Classical Heisenberg spins on the maple-leaf lattice, with J₁, J₁′, J₁″, J₂″ and J₃

The infinite maple-leaf lattice consists of the integer points (x, y) with x + 3y not divisible by 7, with metric R² = x² + xy + y². Each site has a classical unit vector S in three dimensions, and H = Σ J Sᵢ·Sⱼ, counting each pair once, with couplings labelled by symmetry class.

class | R² | example | pairs per site
1 | 1 | (1,0) to (2,0) | 1
1′ | 1 | (1,0) to (0,1) | 1
1″ | 1 | (0,1) to (1,1) | 1/2
2″ | 3 | (1,0) to (0,2) | 1/2
3 | 4 | (1,0) to (3,0) | 1

Bound the ground-state energy per site, E₀, for (J₁, J₁′, J₁″, J₂″, J₃) = (6, 1, 4, 1, −1), (−6, −2, −6, 1, 1), (3, 3, 3, 1, 1) and (−6, 6, 4, 2, −1).

Decimal bounds are rounded outwards (lower ones down, upper ones up). Gaps come from the printed bounds.

The Luttinger–Tisza method relaxes |S| = 1 on every site to ⟨|S|²⟩ = 1 on average. The energy is then a quadratic form in Fourier modes, so E₀ ≥ min λ(k), where λ is the lowest eigenvalue of Λ = ½ Σ J e^(ik·r), summed over the separations r from one sublattice to another. Here k·r = ux + vy, and the sublattices are those of (0,1), (0,2), (2,0), (2,1), (1,0) and (1,1). The nonzero upper entries are
Λ₁₂ = Λ₅₆ = (1/2)J₁ e^(iv)
Λ₁₃ = Λ₄₆ = (1/2)J₁′ e^(−iu) + (1/2)J₃ e^(2iv)
Λ₁₄ = Λ₃₆ = (1/2)J₁ e^(i(−u+v))
Λ₁₅ = Λ₂₆ = (1/2)J₁′ e^(i(u−v)) + (1/2)J₃ e^(−2iu)
Λ₁₆ = (1/2)J₁″ e^(iu) + (1/2)J₂″ e^(i(−2u+v))
Λ₂₃ = Λ₄₅ = (1/2)J₁′ e^(iv) + (1/2)J₃ e^(i(2u−2v))
Λ₂₄ = Λ₃₅ = (1/2)J₁ e^(−iu)
Λ₂₅ = (1/2)J₁″ e^(i(−u+v)) + (1/2)J₂″ e^(i(u−2v))
Λ₃₄ = (1/2)J₁″ e^(iv) + (1/2)J₂″ e^(i(−u−v))

Symmetric points of the zone, with some exact eigenvalues, are:
k₁ = (0°, 0°): (2J₁ − 2J₁′ − J₁″ − J₂″ − 2J₃)/2, (J₁″ + J₂″ − J₁ − J₁′ − J₃)/2 (×2), (J₁′ + J₃ − J₁ − J₁″ − J₂″)/2 (×2), (2J₁ + 2J₁′ + J₁″ + J₂″ + 2J₃)/2
k₂ = (51.4°, −25.7°)
k₃ = (85.7°, 17.1°)

For (6, 1, 4, 1, −1), in terms of each class's mean C = ⟨Sᵢ·Sⱼ⟩, the energy per site is E = 6C₁ + C₁′ + 2C₁″ + (1/2)C₂″ − C₃ ≥ −21/2. A squared sum of the spins a, b, c, … of a cluster is never negative, and averaging it over the cluster's symmetry images constrains these means. Brackets give the classes of its pairs. Elaborate squares can do better than simple ones, but are listed only where they match the best bound from λ.
On the rhombus a (1,0), b (0,1), c (1,1), d (0,2) [ac, bd in class 1; ab, cd in 1′; bc in 1″; ad in 2″], ⟨|a + b + c + d|²⟩ = 4 + 4C₁ + 4C₁′ + 2C₁″ + 2C₂″, so L₁ = 2 + 2C₁ + 2C₁′ + C₁″ + C₂″ ≥ 0.
On the 4-site cluster a (1,0), b (2,0), c (1,1), d (0,2) [ab, ac, bc in 1; cd in 1′; ad in 2″; bd in 3], ⟨|a + 2b + 2c − d|²⟩ = 10 + 16C₁ − 4C₁′ − 2C₂″ − 4C₃, so L₂ = 5 + 8C₁ − 2C₁′ − C₂″ − 2C₃ ≥ 0. So E + 11/2 = L₁ + (1/2)L₂ + (1 + C₁″) ≥ 0.
In floating point, λ = −11/2, −4.2877, −3.7202 at the symmetric points. The least found is −11/2, at k₁.
Coplanar spins at azimuth k·r + φ on the site at r (one φ for each sublattice), with k = (0°, 0°), φ = (0°, 120°, 60°, −120°, −60°, 180°), all at polar angle 90° (as whenever none is given), have C = (−1/2, 1/2, −1, −1, 1/2) and E = −11/2. So E₀ = −11/2. Relative to the size of the upper bound, the gaps were 91% (bonds) and 0 (squares). The lower bound used only ⟨|S|²⟩ = 1, so it holds for every mode. The uniform mode has eigenvalue 17/2, so at magnetization M, E ≥ −11/2 + 14M², and a field h ≥ 28, which adds −hM, saturates the spins.

For (−6, −2, −6, 1, 1), E = −6C₁ − 2C₁′ − 3C₁″ + (1/2)C₂″ + C₃ ≥ −25/2.
On (1,0), (0,1), (1,1) [ac in 1; ab in 1′; bc in 1″], ⟨|2c − a − b|²⟩ = 6 − 4C₁ + 2C₁′ − 4C₁″, so L₃ = 3 − 2C₁ + C₁′ − 2C₁″ ≥ 0.
On (1,0), (2,0), (3,0) [ab in 1; bc in 1′; ac in 3], ⟨|a − 2b + c|²⟩ = 6 − 4C₁ − 4C₁′ + 2C₃, so L₄ = 3 − 2C₁ − 2C₁′ + C₃ ≥ 0.
On (1,0), (0,1), (0,2) [bc in 1; ab in 1′; ac in 2″], ⟨|2b − a − c|²⟩ = 6 − 4C₁ − 4C₁′ + 2C₂″, so L₅ = 3 − 2C₁ − 2C₁′ + C₂″ ≥ 0. So E + 19/2 = L₃ + L₄ + (1/2)L₅ + (1 − C₁) + (1 − C₁″) ≥ 0.
Here λ = −19/2, −8.5390, −7.7048 at the symmetric points. The least found is −19/2, at k₁.
Collinear spins with k = (0°, 0°), φ = (0°, 0°, 0°, 0°, 0°, 0°) have C = (1, 1, 1, 1, 1) and E = −19/2. So E₀ = −19/2. The gaps were 32% (bonds) and 0 (squares).

For (3, 3, 3, 1, 1), E = 3C₁ + 3C₁′ + (3/2)C₁″ + (1/2)C₂″ + C₃ ≥ −9.
On the sites of L₄, L₆ = ⟨|a + b + c|²⟩ = 3 + 2C₁ + 2C₁′ + 2C₃ ≥ 0.
On the sites of L₃, L₇ = ⟨|a + b + c|²⟩ = 3 + 2C₁ + 2C₁′ + 2C₁″ ≥ 0. So E + 4 = (1/2)L₁ + (1/2)L₆ + (1/2)L₇ ≥ 0.
Here λ = −3, −3.5475, −3.7913 at the symmetric points. The least found is −3.7913, at k₃. A grid of N steps along each reciprocal period misses at most B(2π/N)²/8, where B sums bounds on Λ's second derivatives in those phases. With B = 20/7, the grids N = 8, 64, 8192 (refined only where needed, in interval arithmetic) have the least λ = −3.7663, −3.7909, −3.79129, and so prove E₀ ≥ −3.99, −3.7944, −3.7913, in 0.1 s.
Coplanar spins with k = (85.7°, 17.1°), φ = (0°, 102.9°, −143.4°, −51.4°, 62.3°, 165.2°) have C = (−1/2, −0.65430, −0.32777, 0.98207, −0.32777) and E ≤ −3.7912. So −3.7913 ≤ E₀ ≤ −3.7912. The gaps were 137% (bonds), 5.5% (squares) and 0.0026% (Luttinger–Tisza, all from the grid and rounding).

For (−6, 6, 4, 2, −1), E = −6C₁ + 6C₁′ + 2C₁″ + C₂″ − C₃ ≥ −16.
On the sites of L₅, ⟨|a + 2b − c|²⟩ = 6 − 4C₁ + 4C₁′ − 2C₂″, so L₈ = 3 − 2C₁ + 2C₁′ − C₂″ ≥ 0.
On (1,0), (2,0), (0,2) [ab in 1; ac in 2″; bc in 3], ⟨|2a − b + c|²⟩ = 6 − 4C₁ + 4C₂″ − 2C₃, so L₉ = 3 − 2C₁ + 2C₂″ − C₃ ≥ 0. So E + 14 = L₈ + L₉ + 2(1 − C₁) + 4(1 + C₁′) + 2(1 + C₁″) ≥ 0.
Here λ = −14, −10.0596, −8.1708 at the symmetric points. The least found is −14, at k₁.
Collinear spins with k = (0°, 0°), φ = (0°, 0°, 180°, 0°, 180°, 180°) have C = (1, −1, −1, −1, −1) and E = −14. So E₀ = −14. The gaps were 14% (bonds) and 0 (squares).